11 + 12 unequal charges on the sphere S² with the Gaussian core exp(−3r²)

23 classical particles lie on the unit sphere in ℝ³: 11 of kind A with charge q = 1 and 12 of kind B with charge q = 6. A pair at chord distance r has the energy qq′ times exp(−3r²). Enclose the lowest total energy E₀.

Bounds are rounded outwards (lower ones down, upper ones up). Unless stated otherwise, gaps come from the printed bounds.

With t = x·y = 1 − r²/2, two unit charges have f(t) = exp(6t − 6). The zonal polynomials of S² are P₁ = t, P₂ = (3t² − 1)/2, P₃ = (5t³ − 3t)/2, P₄ = (35t⁴ − 30t² + 3)/8, … By the addition theorem, Σ_ij z_i z_j P_k(t_ij) ≥ 0 for any weights z.

First take z = q. Then any h = Σ c_k P_k ≤ f with c₁, c₂, … ≥ 0 gives E₀ ≥ [6889c₀ − 443h(1)]/2, as Σq = 83 and Σq² = 443. That is the Delsarte–Yudin problem for M = 6889/443 ≈ 15.551 equal particles. If their low multipoles vanished, a particle's partners would have Σ t^j = M⟨t^j⟩ − 1, with the uniform average ⟨t^j⟩, that is −1, 4.1836, −1, 2.1102, −1, 1.2215, … The best h of degree m touches f at the nodes t of their Gauss or Radau rule, with weights w, and proves 221.5 Σ w f. The table uses the unrounded t and w.
m | t (w) | f(t) | lower bound
1 | −0.069 (14.55) | 0.001641 | 5.2
2 | −1 (3.58), 0.235 (10.97) | 6.144×10⁻⁶, 0.01015 | 24.6
3 | −0.619 (7.03), 0.446 (7.52) | 6.056×10⁻⁵, 0.03590 | 59.8
4 | −1 (1.5), −0.379 (7.05), 0.528 (6.01) | 6.144×10⁻⁶, 0.0002551, 0.05879 | 78.6
5 | −0.828 (3.34), −0.196 (6.01), 0.566 (5.2) | 1.726×10⁻⁵, 0.0007663, 0.07376 | 86.01

A single h touches f at the same t for all pairs, whatever their charges. Instead give pairs of the kinds a and b their own h_ab = c_ab + Σ G_k[a, b] P_k ≤ f. If the matrices G_k are positive semidefinite, each multipole term T_k = ½ Σ_ij q_i q_j G_k[a_i, a_j] P_k(t_ij) is nonnegative, and E is a constant plus Σ_pairs qq′(f − h_ab) + Σ T_k. A certificate of degree 4, checked in interval arithmetic, is
h_AA = 0.056 + 0.1929 P₁ + 0.2134 P₂ + 0.1851 P₃ + 0.1086 P₄
h_AB = 0.0563 + 0.1518 P₁ + 0.1622 P₂ + 0.1178 P₃ + 0.0511 P₄
h_BB = 0.0481 + 0.1195 P₁ + 0.1233 P₂ + 0.0795 P₃ + 0.0276 P₄
The G_k pass an exact positivity test, with determinants 8.3×10⁻⁶, 3.4×10⁻⁶, 0.00084, 0.00039. The constant is qq′c_ab for each pair, less ½q² Σ_k G_k[a, a] for each particle:
E₀ ≥ 55 × 0.056 + 792 × 0.0563 + 2376 × 0.0481 − 5.5 × 0.7 − 216 × 0.3499 = 82.5268.

Semidefinite programs give the best certificates. The middle columns are the dual optimum's nearest shell with at least 0.05 partners, as t (partners), and are uncertified.
degree | A around A | A around B | B around B | lower bound | seconds
1 | 0.033 (10) | −0.026 (11) | −0.085 (11) | 5.3 | 0.08
2 | 0.379 (8.56) | 0.294 (8.03) | 0.211 (8.37) | 25.4 | 0.1
4 | 0.759 (7.33) | 0.603 (3.58) | 0.488 (4.9) | 82.7 | 0.2
6 | 0.892 (5.41) | 0.617 (3.05) | 0.52 (4.39) | 92.24 | 0.2
8 | 0.938 (3.9) | 0.608 (2.59) | 0.526 (4.45) | 92.84 | 0.2
13 | 1 (1.19) | 0.608 (2.37) | 0.53 (4.42) | 93.07 | 0.4
22 | 1 (1.14) | 0.611 (2.38) | 0.529 (4.42) | 93.08 | 0.7

The best of 800 numerical descents has its nearest pairs in these ranges (up to four in a row).
pairs | t (partners) | energy of all such pairs
A around A | 1 to 0.82 (3.27), 0.75 to 0.73 (1.64), 0.67 to 0.64 (0.55), 0.55 (0.36) | 14.134
A around B | 0.77 to 0.57 (2.58), 0.44 to 0.34 (0.25), 0.25 to 0.13 (0.92), 0.04 to −0.06 (1.58) | 26.760
B around B | 0.59 to 0.46 (4.17), 0.38 (0.17), 0.16 (0.17), 0.02 (0.17) | 53.394
So 93.08 ≤ E₀ ≤ 94.29. Relative to the upper bound, the gap is 8.8% with a single h of degree 5, and with matrices 94% at degree 1, 73% at 2, 12% at 4, 2.2% at 6, 1.5% at 8, 1.3% at 13 and 1.3% at 22.

From unrounded values, the last gap comes from f − h on AB pairs (31%), f − h on BB pairs (30%), T₆ (9%), f − h on AA pairs (7%) and other terms, each no larger (23% in all). In the degree-22 certificate, the top eigenvectors of G₁, G₂, …, times the charges, weight a B 4.93, 4.8, 4.39, 3.86, 2.58, 0.63, −0.59, −3.02 times as much as an A, against the charge ratio 6.